Diffusion coefficient of an exclusion process with neighbour-dependent hopping

Each site of an infinite chain is empty (0) or holds a particle (1). Strings of adjacent sites change at these rates:
0100 ⇌ 0010: 4 both ways
1100 ⇌ 1010: 1 both ways
1101 ⇌ 1011: 1 both ways
In equilibrium the sites are independent, and 0, 1 have probabilities 2/3, 1/3. Particles are conserved, so there is no gap: if nothing else is conserved, hydrodynamics predicts that a wave of small wave number k relaxes at the rate Dk². Bound the Green–Kubo coefficient D.

Bounds are rounded outwards (lower ones down, upper ones up). Percentages come from the printed bounds, and the one after “at least” is rounded down.

The density is 1/3, and the particle number's variance per site is χ = 2/9. By the Varadhan–Spohn formula, Dχ is the infimum of ΣPc(d + δG)². The sum is over the forward moves, of probability P, rate c and particle displacement d, and δG is the change in any weighted count G of local patterns. G = 0 gives Dχ ≤ (8/81)(4) + (4/81) + (2/81) = 38/81, so D ≤ 19/9.

Upper bounds. Let N count a pattern, with * for any site. Scaling one count optimally removes b²/A, where b = ΣPc·d·δG and A = ΣPc·δG². For G = N(11), the flux Pc splits by (d, δG) as (1, −1): 4/81, (1, 0): 34/81. The distinct gains from a pattern of up to 4 sites that contains no 0, alone or less its mirror image:
G | b | A | D ≤
N(11) | −4/81 | 4/81 | 1.889
N(1*1) | 4/81 | 188/729 | 2.069
N(111) | −4/243 | 20/729 | 2.067
N(1*11) | 32/729 | 56/729 | 1.999
N(11*1) | −32/729 | 152/2187 | 1.987
N(1111) | −4/729 | 68/6561 | 2.099
Together, N(11) and N(1*11) − N(11*1) have A = [[324,144], [144,1024]]/6561 and b = (−4/81, 64/729). The weights −A⁻¹b = (4/3, −3/4) remove b·A⁻¹b, and give D ≤ 1.519.

Lower bounds. Take other reversible rates a, of either sign, on the same moves, such that forward minus backward rates in a window equal h(window less its last site) − h(window less its first). Then ΣPa·δG = 0 for every G, and Cauchy–Schwarz gives Dχ ≥ (ΣPad)²/Σ(Pa²/c).
With each rule padded to 4 sites, take a = 1 for 0100→0010, −1 for 1101→1011, and otherwise 0. Then h = [*1*] − [*11] + [1*1] − [11*], where brackets test a pattern. So Dχ ≥ (2/27)²/(4/81), and D ≥ 1/2.

Optimizing over all patterns, or all such rates, within a window:
sites | independent choices of a | D ≥ | D ≤ | seconds
2 | – | – | 1.889 | <0.01
3 | – | – | 1.889 | <0.01
4 | 1 | 0.5000 | 1.508 | <0.01
5 | – | – | 1.387 | 0.01
6 | 1 | 0.5000 | 1.279 | 0.03
7 | – | – | 1.219 | 0.2
8 | 3 | 0.5720 | 1.171 | 0.7
10 | 11 | 0.6274 | – | 1

So 0.6274 ≤ D ≤ 1.171, a width of 46% of the upper bound. The uncorrelated estimate G = 0 is too high by at least 80%. With the same rates at other densities (a on 8 sites, G on 7):
density | bound from G = 0 | D ≥ | D ≤
1/19 | 3.643 | 3.543 | 3.561
1/7 | 3.082 | 2.599 | 2.755
3/5 | 1.240 | 0.1089 | 0.3852
9/11 | 0.9505 | 0.6080 | 0.6307